Error bounds on the π population of C2 in pyrimidinium

Pyrimidinium, C₄H₅N₂⁺, is the planar ring NH–CH–N–CH–CH–CH, numbered 1 to 6 in that order. The ring atoms lie on a circle in the yz plane, with z pointing from its centre to N1 and numbers increasing from +z towards +y, and outside bonds are radial. It has N1–C2 = 1.35, C2–N3 = 1.31, N3–C4 = 1.34, C4–C5 = 1.41, C5–C6 = 1.39, C6–N1 = 1.35, N–H = 1.01 and C–H = 1.09 Å. Ĥ is the Coulomb Hamiltonian of 6 π electrons (36 more are frozen) in 6 orbitals: π₁² π₂² π₃² of Hartree–Fock (RHF) in cc-pVDZ, and the 3 virtual π combinations closest to the STO-3G space. Its rounded integrals define a finite-basis problem, not the continuum one. Energies are in mEh, with totals counted from E(RHF) = −263.070 Eh. The Fock levels are π₁ −823 (46% on N1), π₂ −659 (41% on N3), π₃ −588 (43% on C5), π₄ −62 (39% on C4), π₅ −4 (32% on C2) and π₆ 200 (25% on C4). Percentages are uncertified weights of orbitals on atoms and, below, of vectors in excitations i → a of the RHF determinant (only the largest are listed).

ψ is the lowest of 175 ¹A′ states (in Cs), and A is the π population of C2, the number of electrons in its atomic orbital. Operators are projected on these states. Atomic orbitals are the valence STO-3G functions, projected on the active orbitals and Löwdin-orthogonalized. Enclose ⟨A⟩ in ψ from the means E, a and standard deviations σ, Δ of Ĥ, A in trial states φ: configuration interaction truncated by excitation rank. A sharp floor under the second level may be used. Bounds are rounded outwards. Widths are taken from the printed bounds; other table entries, intermediate steps and diagnostics use unrounded values.

As an exception, ratios quoted in the text come from the printed numbers. Bounds on sin θ and the margin after ± are rounded up, and the worst-case cos θ down.

The one-electron matrix of A has the rounded eigenvalues 0 (×5), 1. Filling the unrounded ones from either end with 3 pairs gives A₋ = 0 ≤ A ≤ A₊ = 2. Shell by shell, RHF gives 2×0.1959 (π₁) + 2×0.0254 (π₂) + 2×0.1780 (π₃) ≈ 0.799. The determinant's Δ² = 2×0.249² (π₁ → π₅) + 2×0.237² (π₃ → π₅) + 2×0.170² (π₁ → π₄) + 2×0.163² (π₁ → π₆) + 2×0.162² (π₃ → π₄) + 2×0.156² (π₃ → π₆) + … ≈ 0.693², and its σ² = 231² is 14% π₂ π₃ → π₄ π₅, 11% π₃² → π₅² and 9.1% π₂² → π₄². The second ¹A′ level (54% π₃ → π₄), rounded down, is β = 180. A verified Cholesky factorization of Ĥ − β plus a rank-one term proves that only ψ lies below it (this step needs the whole matrix, and is not timed below).

Write ψ = φ cos θ + χ sin θ, with χ ⊥ φ. Any admixture of levels above β adds to the spread of φ's energy, so (Temple, Eckart) tan θ ≤ σ/(β − E), which for CISD is 74.09/(180 + 61.1): at worst, sin θ = 0.294 and cos θ = 0.9558. If B ⪰ 0 has mean b in φ, Cauchy–Schwarz gives ⟨B⟩ ≥ ⟨ψ|B|φ⟩²/b ≥ (b cos θ − Δ sin θ)²/b for a positive bracket (Weinhold). Here a = 0.844 and Δ = 0.6137. For B = A the bracket is 0.844×0.9558 − 0.6137×0.294 = 0.626, so ⟨A⟩ ≥ 0.626²/0.844 ≈ 0.46. For B = 2 − A the bracket is 1.156×0.9558 − 0.6137×0.294 = 0.924, so ⟨A⟩ ≤ 2 − 0.924²/1.156 ≈ 1.3. Without Δ, the bound a ± (A₊ − A₋) sin θ = 0.844 ± 0.588 is 1.5 times as wide.

The same steps for each trial state, with the milliseconds taken to find it, give:
φ | dimension | ms | E | σ | a | Δ | sin θ ≤ | lower | upper
RHF | 1 | <0.1 | 0.0 | 231 | 0.799 | 0.693 | 0.789 | A₋ | 1.97
CISD | 55 | 0.5 | −61.1 | 74.1 | 0.844 | 0.614 | 0.294 | 0.46 | 1.26
CISDT | 120 | 1 | −62.5 | 64.2 | 0.848 | 0.612 | 0.256 | 0.51 | 1.21
CISDTQ | 165 | 2 | −65.0 | 9.20 | 0.850 | 0.604 | 0.0376 | 0.804 | 0.897
CISDTQ5 | 174 | 3 | −65.0 | 7.68 | 0.850 | 0.604 | 0.0314 | 0.812 | 0.890

The RHF value, 0.7985, is first excluded by CISDTQ, and CISDTQ5 proves that correlation in this space raises ⟨A⟩ by 0.013 to 0.092. The width at CISDTQ5 is 150% of 0.0519, the distance from RHF's 0.7985 to the uncertified true 0.8504.

Diagonalization (uncertified) gives E₀ = −65.06 and ⟨A⟩ = 0.8504, and locates the slack. For some of the trial states, the table compares the bound on sin θ that an exact E₀ would allow with the true value, and then shows what the error χ is made of and how much it changes ⟨A⟩:
φ | E − E₀ | Eckart's √((E − E₀)/(β − E₀)) | true sin θ | χ | cosine of χ and (A − a)φ | linear term, sin 2θ ⟨χ, Aφ⟩ | ⟨A⟩ − a
CISD | 3.9 | 0.13 | 0.059 | 47% quadruples | 0.089 | 0.0064 | 0.0068
CISDT | 2.6 | 0.11 | 0.043 | 89% quadruples | 0.038 | 0.0020 | 0.0024
CISDTQ | 0.034 | 0.012 | 0.0038 | 56% 6-fold excitations | 0.025 | 0.00011 | 0.00012
CISDTQ5 | 0.022 | 0.0095 | 0.0029 | 98% 6-fold excitations | 0.0055 | 1.9×10⁻⁵ | 2.2×10⁻⁵

At CISDT, the bound on sin θ is 6.0 times the truth: it allows for an error only 245 above E₀, while the root-mean-square excitation is 1490. For CISDT, (A − a)φ is 93% singles and χ mainly quadruples, and taking the two as parallel overstates the linear term 26-fold.

With CISDTQ5's sin θ ≤ 0.0314, the same quantity at some other places is bounded too:
place | range | RHF | a | Δ | lower | upper
N1 | [0, 2] | 1.48 | 1.410 | 0.573 | 1.372 | 1.446
N3 | [0, 2] | 1.152 | 1.107 | 0.600 | 1.068 | 1.146
C4 | [0, 2] | 0.729 | 0.784 | 0.600 | 0.746 | 0.823
C5 | [0, 2] | 1.02 | 0.983 | 0.611 | 0.944 | 1.023
C6 | [0, 2] | 0.821 | 0.865 | 0.608 | 0.826 | 0.904

This proves the order {C4, C2, C6} < C5 < N3 < N1.